Chiral Rabi model with a Kerr term: lowest level of a sector

A doublet (σz = ±1, σ₊ = σ₋† = |↑⟩⟨↓|) couples to untruncated oscillators a and b. In units of a's quantum,
H = a†a + 1.5b†b + 0.2a†²a² + (aσ₊ + a†σ₋) + (b†σ₊ + bσ₋).
Enclose the lowest energy E among the states that H connects to |0,0,↓⟩ (no quanta in a, none in b).

Bounds, which may include a small safety margin, are rounded outwards (lower ones down, upper ones up). Gaps, misses and percentage errors come from the printed numbers.

aσ₊ annihilates |0,0,↓⟩, and b†σ₊ and a†σ₋ alternately generate |0,0,↓⟩, |0,1,↑⟩, |1,1,↓⟩, |1,2,↑⟩, |2,2,↓⟩, …. In this chain d(n) = ⟨n|H|n⟩ and β(n) = ⟨n−1|H|n⟩², counting sites from 0.
|j,j,↓⟩: d(2j) = j + 1.5j + 0.2j(j−1) = 0.2j² + 2.3j, β(2j) = j.
|j,j+1,↑⟩: d(2j+1) = j + 1.5(j+1) + 0.2j(j−1) = 0.2j² + 2.3j + 1.5, β(2j+1) = j+1.
Thus d = 0, 1.5, 2.5, 4, 5.4, 6.9, 8.7, 10.2, … and β = 0, 1, 1, 2, 2, 3, 3, 4, ….

For any weight q > 0, a link can lower the energy by at most qψ(n)² + (β/q)ψ(n−1)², by a completed square. So H ≥ diag R, with R(n) = d(n) − q(n) − β(n+1)/q(n+1) and q(0) = 0. The weights q(2j) = 2j and q(2j+1) = 1.6(j+1) give
R(2j) = 0.2j² + 2.3j − 2j − 0.625 = 0.2j² + 0.3j − 0.625,
R(2j+1) = 0.2j² + 2.3j + 1.5 − 1.6(j+1) − 0.5 = 0.2j² + 0.7j − 0.6.
So R = −0.625, −0.6, −0.125, 0.3, 0.775, … and E ≥ R(0) = −0.625.

Now keep sites 0 to 4 exact. For the tail, q(2j) = 2j and q(2j+1) = 2(j+1) give
R(2j) = 0.2j² + 2.3j − 2j − 0.5 = 0.2j² + 0.3j − 0.5,
R(2j+1) = 0.2j² + 2.3j + 1.5 − 2(j+1) − 0.5 = 0.2j² + 0.3j − 1.
Beyond site 4, R(n) ≥ R(5) = 0.4 ≥ x = −0.588, so there the pivots of H − x, eliminated inwards by p(n) = d(n) − x − β(n+1)/p(n+1), are at least q(n). From q(5) = 6, rounding down:
p(4): 5.988 − 3/6 → 5.488
p(3): 4.588 − 2/5.488 → 4.223
p(2): 3.088 − 2/4.223 → 2.614
p(1): 2.088 − 1/2.614 → 1.705
p(0): 0.588 − 1/1.705 → 0.001
All are positive, so E ≥ −0.588. The state ψ = (50, −29, 11, −4, 1) has Σψ² = 3479 and Σdψ² = 1261.5 + 302.5 + 64 + 5.4 = 1633.4, and the links subtract 2(1450√1 + 319√1 + 44√2 + 4√2) ≥ 3673.7, so ⟨H⟩ ≤ (1633.4 − 3673.7)/3479 ≤ −0.586.

The coupling lowers the level by S = d(0) − E ≈ 0.587. Each row is a separate certificate, whose pivots keep more digits than the worked ones.
last site kept | lower (pivots) | upper (chain cut there) | gap/S | time
1 | −0.62 | −0.49 | 0.22 | 3 ms
2 | −0.588 | −0.572 | 0.027 | 3 ms
3 | −0.5874 | −0.5854 | 0.0034 | 3 ms
4 | −0.58682 | −0.58668 | 2.4e-4 | 3 ms
6 | −0.58678916 | −0.58678887 | 4.9e-7 | 4 ms
7 | −0.586789089 | −0.586789078 | 1.9e-8 | 4 ms

The bound −0.625 misses by 6.5% of S, of which 74% is ⟨R⟩ − R(0) and 26% the dropped squares. Uncertified, ⟨a†a⟩ ≈ 0.0406, ⟨b†b⟩ ≈ 0.290 and ⟨σz⟩ ≈ −0.500.

Second-order perturbation theory about site 0 gives 0 − 1/1.5 ≈ −0.667, which is too low by 14% of S. Fourth order adds (1/1.5²)(1/1.5 − 1/2.5) ≈ 0.119, and the sum, −0.548, is too high by 6.6% of S.

With the couplings scaled by λ, new round weights, and the miss and S taken from each row's upper bound:
λ | bound from the least R | E | its miss/S
0.25 | −0.05000 | [−0.04122, −0.04121] | 21%
0.5 | −0.2000 | [−0.1601, −0.1600] | 25%
1.5 | −1.400 | [−1.206, −1.205] | 16%
2 | −2.100 | [−1.980, −1.979] | 6.1%
3 | −4.200 | [−3.959, −3.958] | 6.1%